Two-electron density-matrix bounds for CPS, (9e, 8o)

The model geometry is Cs, with these bond lengths in Å: C–P 1.64; P–S 1.93. Angle: S–P–C 151°. H is the Coulomb Hamiltonian of 9 electrons in the 8 natural orbitals of a ²A″ CASSCF/cc-pVDZ solution, with 14 inner orbitals (12 a′, 2 a″) kept full. This finite model is defined by its integrals in double precision, and its lower bounds say nothing about the continuum.

Orbitals (Cs labels; main atomic weights):
1 (a′): σ(P–S); S 3p 42%, P 3s 20%, P 3p 20%
2 (a′): σ(C–P); C 2p 59%, P 3p 17%
3 (a″): π(C–P, P–S); P 3p 50%, S 3p 37%
4 (a′): mixed; P 3p 42%, C 2p 31%
5 (a″): mixed π; S 3p 49%, C 2p 39%
6 (a′): in-plane π*(C–P); C 2p 57%, P 3p 20%
7 (a″): π*(C–P, P–S); C 2p 46%, P 3p 39%
8 (a′): σ*(C–P, P–S); C 2p 31%, P 3s 21%, P 3p 21%

The determinant Φ with occupations |22221000⟩ and unpaired spins up lies at −775.9318 hartree. E is H's lowest doublet eigenvalue, in millihartree (mEh) from there, and −E will be called the correlation energy. How closely does each positivity condition bound E, and what does it forbid?

Energy bounds are rounded outwards (lower ones down, upper ones up). The gaps and percentages that follow come from the printed numbers, and are rounded down where marked ≥.

⟨H⟩ is linear in the one- and two-electron density matrices (the moments), so its minimum under conditions that every state obeys is a lower bound, here certified in interval arithmetic. The minimizing moments are called the optimum. With annihilators a, occupations n = a†a and their total N, ⟨B†B⟩ ≥ 0 for any linear combination B of monomials aa (D), a†a† (Q) or a†a (G). For aaa (T1) or a†aa (T2), the three-electron terms cancel in ⟨B†B + BB†⟩ ≥ 0. With S_z = S = 1/2, the sum rules are ⟨X(N↑ − 5)⟩ = ⟨X(N↓ − 4)⟩ = ⟨XS₊⟩ = 0 for X = 1 or a†a. They fix 10 ↑↑, 20 ↑↓ and 6 ↓↓ electron pairs, and 3, 12 and 6 hole pairs. The 1,524 distinct moments fill blocks of these sizes.
operators | A′ | A″
D, Q, ΔS_z = 0 | 34 | 30
D, Q, ΔS_z = ±1 | 13 | 15
G, ΔS_z = 0 | 68 | 60
G, ΔS_z = ±1 | 34 | 30
T1, ΔS_z = ±1/2 | 110 | 114
T1, ΔS_z = ±3/2 | 25 | 31
T2, ΔS_z = ±1/2 | 370 | 366
T2, ΔS_z = ±3/2 | 110 | 114

H couples Φ by V = 127 mEh to a function with occupations |22201200⟩ that lies Δ = 462 above it, so those two alone reach about Δ/2 − √(V² + Δ²/4) = −33. Full CI (1,170 ²A″ functions) gives a state Ψ with the leading weights |22221000⟩ 0.861, |22201200⟩ 0.032, |22121010⟩ 0.021, |22210110⟩ 0.0081, |21211101⟩ 0.0081, |22021020⟩ 0.0079 and occupations 1.983, 1.951, 1.923, 1.890, 0.998, 0.116, 0.084, 0.056. Ψ proves E ≤ −124.101 and is numerically exact, so a lower bound's gap to that is its own slack. Among cheaper upper bounds, CISD (139 functions) gives −110.5, CISDT (491 functions) gives −116.6 and CISDTQ (915 functions) gives −123.48, with excitations counted by orbital occupations.

In the ladder, Pauli caps each spin orbital at one electron. An eigenvalue is the least value of a condition's mean square over B with coefficients of norm 1, and the last column has those below −10⁻⁵ of the next two conditions, at each optimum.
conditions | E ≥ | gap | gap over −E | seconds | eigenvalues
D | −4303 | 4178.899 | 3367% | 1.6 | Q −3.5, G −16
D+Pauli | −3462 | 3337.899 | 2690% | 1.6 | Q −1.0, G −6.4
DQ | −907 | 782.899 | 631% | 1.9 | G −1.9, T1 −0.45
DG | −156.2 | 32.099 | 26% | 2.5 | Q −0.074, T1 −0.063
DQG | −144.2 | 20.099 | 16% | 3.1 | T1 −0.018, T2 −0.025
DQG+T1 | −134.47 | 10.369 | 8.4% | 4.7 | T2 −0.0093
DQG+T2 | −125.541 | 1.440 | 1.2% | 30 | –
DQG+T1+T2 | −125.541 | 1.440 | 1.2% | 36 | –

D alone lets orbital 1 [σ(P–S)] hold 3.82 electrons, and Pauli closes 20% of the D gap.

The D+Pauli optimum violates Q, for example on orbital 2 [σ(C–P)]. For B = a†₂↑a†₂↓, B†B = (1−n₂↑)(1−n₂↓) = 1 − n₂↑ − n₂↓ + n₂↑n₂↓ has the mean 0.010 in Ψ, but −0.734 in that optimum. In all, Q closes 77% of the D+Pauli gap. Imposing this inequality alone gives E ≥ −3437, or 1.0% of the gain from Q.

The DQ optimum violates G, for example on orbitals 7 [π*(C–P, P–S)] and 8 [σ*(C–P, P–S)]. Take B₁ = a†₇↑a₈↑ and B₂ = a†₇↓a₈↓.
rounded mean of | Ψ | DQ
B₁†B₁ = (1−n₇↑)n₈↑ = n₈↑ − n₇↑n₈↑ | 0.022 | −0.014
B₂†B₂ = (1−n₇↓)n₈↓ = n₈↓ − n₇↓n₈↓ | 0.027 | −0.033
B₁†B₂ = a†₈↑a₇↑a†₇↓a₈↓ = −a†₇↓a†₈↑a₈↓a₇↑ | 0.003 | −0.125
The last column's −0.033 for B₂ is already impossible, and the cross term makes it worse. For B = B₁ + B₂, ⟨B†B⟩ = −0.014 − 0.033 − 2×0.125 = −0.297, against 0.055 in Ψ. In all, G closes 97% of the DQ gap. Imposing this 2×2 block alone gains next to nothing. All of G on these 2 orbitals gains next to nothing.

The DG optimum violates Q, for example on orbitals 2 [σ(C–P)], 4 [mixed] and 6 [in-plane π*(C–P)]. Take B₁ = a†₆↑a†₆↓, B₂ = a†₄↑a†₄↓ and B₃ = a†₂↑a†₂↓.
rounded mean of | Ψ | DG
B₁†B₁ = (1−n₆↑)(1−n₆↓) = 1 − n₆↑ − n₆↓ + n₆↑n₆↓ | 0.923 | 0.909
B₂†B₂ = (1−n₄↑)(1−n₄↓) = 1 − n₄↑ − n₄↓ + n₄↑n₄↓ | 0.039 | 0.044
B₃†B₃ = (1−n₂↑)(1−n₂↓) = 1 − n₂↑ − n₂↓ + n₂↑n₂↓ | 0.010 | 0.009
B₁†B₂ = a₆↓a₆↑a†₄↑a†₄↓ = a†₄↑a†₄↓a₆↓a₆↑ | −0.182 | −0.208
B₁†B₃ = a₆↓a₆↑a†₂↑a†₂↓ = a†₂↑a†₂↓a₆↓a₆↑ | −0.021 | −0.066
B₂†B₃ = a₄↓a₄↑a†₂↑a†₂↓ = a†₂↑a†₂↓a₄↓a₄↑ | 0.006 | −0.019
For B = B₁ + 3B₂ + 3B₃, the last column gives ⟨B†B⟩ = 0.909 + 9×0.044 + 9×0.009 − 6×0.208 − 6×0.066 − 18×0.019 = −0.600, against 0.254 in Ψ. In all, Q closes 37% of the DG gap. Imposing this 3×3 block alone gives E ≥ −155.5, or 5.8% of the gain from Q. All of Q on these 3 orbitals gives E ≥ −155.5, or 5.8% of that gain.

The DQG optimum violates T1, for example on orbitals 3 [π(C–P, P–S)], 5 [mixed π] and 7 [π*(C–P, P–S)]. For B = a₇↓a₅↓a₃↓ (braces are anticommutators), {B†, B} = n₃↓n₅↓n₇↓ + (1−n₃↓)(1−n₅↓)(1−n₇↓) = 1 − n₃↓ − n₅↓ − n₇↓ + n₃↓n₅↓ + n₃↓n₇↓ + n₅↓n₇↓ has the mean 0.003 in Ψ, but −0.008 in that optimum. In all, T1 closes 48% of the DQG gap. Imposing this inequality alone gives E ≥ −144.06, or 1.4% of the gain from T1. All of T1 on these 3 orbitals gives E ≥ −143.87, or 3.4% of that gain.

The DQG optimum violates T2, for example on orbitals 3 [π(C–P, P–S)], 5 [mixed π] and 7 [π*(C–P, P–S)]. Take B₁ = a†₃↑a₇↓a₅↓ and B₂ = a†₃↑a₅↓a₃↓.
rounded mean of | Ψ | DQG
{B₁†, B₁} = (1−n₃↑)n₅↓n₇↓ + n₃↑(1−n₅↓)(1−n₇↓) = n₃↑ − n₃↑n₅↓ − n₃↑n₇↓ + n₅↓n₇↓ | 0.931 | 0.904
{B₂†, B₂} = (1−n₃↑)n₃↓n₅↓ + n₃↑(1−n₃↓)(1−n₅↓) | 0.012 | 0.000
{B₁†, B₂} = −[(1−n₃↑)n₅↓ − n₃↑(1−n₅↓)]a†₇↓a₃↓ = (n₃↑ − n₅↓)a†₇↓a₃↓ | −0.061 | −0.059
In the last column B₂ has a mean square of about zero, which by Cauchy–Schwarz leaves no room for such a cross term. For B = B₁ + 10B₂, ⟨B†B + BB†⟩ = 0.904 + 100×0.000 − 20×0.059 = −0.276, against 0.911 in Ψ. In all, T2 closes 93% of the DQG gap. Imposing this 2×2 block alone gains next to nothing. All of T2 on these 3 orbitals gives E ≥ −144.08, or 0.6% of the gain from T2.

The DQG+T1 optimum violates T2, for example on orbitals 1 [σ(P–S)], 2 [σ(C–P)], 5 [mixed π], 6 [in-plane π*(C–P)], 7 [π*(C–P, P–S)] and 8 [σ*(C–P, P–S)]. Take B₁ = a†₂↓a₈↑a₅↑, B₂ = a†₆↓a₇↑a₆↑, B₃ = a†₈↓a₈↑a₇↑ and B₄ = a†₁↓a₇↑a₁↑, with {B₁†, B₂} = {B₁†, B₄} = 0.
rounded mean of | Ψ | DQG+T1
{B₁†, B₁} = (1−n₂↓)n₅↑n₈↑ + n₂↓(1−n₅↑)(1−n₈↑) = n₂↓ − n₂↓n₅↑ − n₂↓n₈↑ + n₅↑n₈↑ | 0.0355 | 0.0460
{B₂†, B₂} = n₆↑(1−n₆↓)n₇↑ + (1−n₆↑)n₆↓(1−n₇↑) | 0.0119 | 0.0088
{B₃†, B₃} = n₇↑n₈↑(1−n₈↓) + (1−n₇↑)(1−n₈↑)n₈↓ | 0.0124 | 0.0080
{B₄†, B₄} = n₁↑(1−n₁↓)n₇↑ + (1−n₁↑)n₁↓(1−n₇↑) | 0.0070 | 0.0077
{B₁†, B₃} = [n₈↑ + (1−n₈↑)]a†₅↑a†₈↓a₇↑a₂↓ = a†₅↑a†₈↓a₇↑a₂↓ | 0.0152 | 0.0173
{B₂†, B₃} = −[n₇↑ + (1−n₇↑)]a†₆↑a†₈↓a₈↑a₆↓ = −a†₆↑a†₈↓a₈↑a₆↓ | 0.0026 | 0.0043
{B₂†, B₄} = [n₇↑ + (1−n₇↑)]a†₁↓a†₆↑a₆↓a₁↑ = a†₁↓a†₆↑a₆↓a₁↑ | −0.0021 | −0.0024
{B₃†, B₄} = −[n₇↑ + (1−n₇↑)]a†₁↓a†₈↑a₈↓a₁↑ = −a†₁↓a†₈↑a₈↓a₁↑ | 0.0017 | 0.0024
For B = B₁ + B₂ − 2B₃ + B₄, the last column gives ⟨B†B + BB†⟩ = 0.0460 + 0.0088 + 4×0.0080 + 0.0077 − 4×0.0173 − 4×0.0043 − 2×0.0024 − 4×0.0024 = −0.0063, against 0.0218 in Ψ. In all, T2 closes 86% of the DQG+T1 gap. Imposing this 4×4 block alone gives E ≥ −134.45, or 0.2% of the gain from T2. All of T2 on these 6 orbitals gives E ≥ −134.28, or 2.1% of that gain.

The optima's moments, here and above, are uncertified. In this selection, n with no arrow counts both spins, and S is an orbital's spin.
rounded mean of | Ψ | DQG+T1+T2 | DQG+T1 | DQG | DQ
n₁ | 1.983 | 1.982 | 1.977 | 1.966 | 1.671
n₂ | 1.951 | 1.948 | 1.934 | 1.928 | 1.271
n₃ | 1.923 | 1.919 | 1.913 | 1.911 | 1.406
n₄ | 1.890 | 1.886 | 1.865 | 1.856 | 1.349
n₅ | 0.998 | 0.998 | 1.014 | 1.022 | 1.228
n₆ | 0.116 | 0.120 | 0.138 | 0.143 | 0.741
n₇ | 0.084 | 0.088 | 0.095 | 0.105 | 0.718
n₈ | 0.056 | 0.059 | 0.064 | 0.068 | 0.617
a†₆↑a†₆↓a₄↓a₄↑ | −0.182 | −0.183 | −0.192 | −0.200 | −0.268
a†₈↑a†₈↓a₂↓a₂↑ | −0.090 | −0.092 | −0.106 | −0.115 | −0.180
a†₇↑a†₇↓a₃↓a₃↑ | −0.090 | −0.091 | −0.096 | −0.104 | −0.075
S₂·S₈ | −0.016 | −0.016 | −0.017 | −0.017 | 0.028
S₄·S₆ | −0.016 | −0.015 | −0.015 | −0.013 | 0.033

So −125.541 ≤ E ≤ −124.101. CISD provably holds at least 110.5/144.2 ≥ 76.6% of the correlation energy by DQG, and 110.5/125.541 ≥ 88.0% by DQG+T1+T2.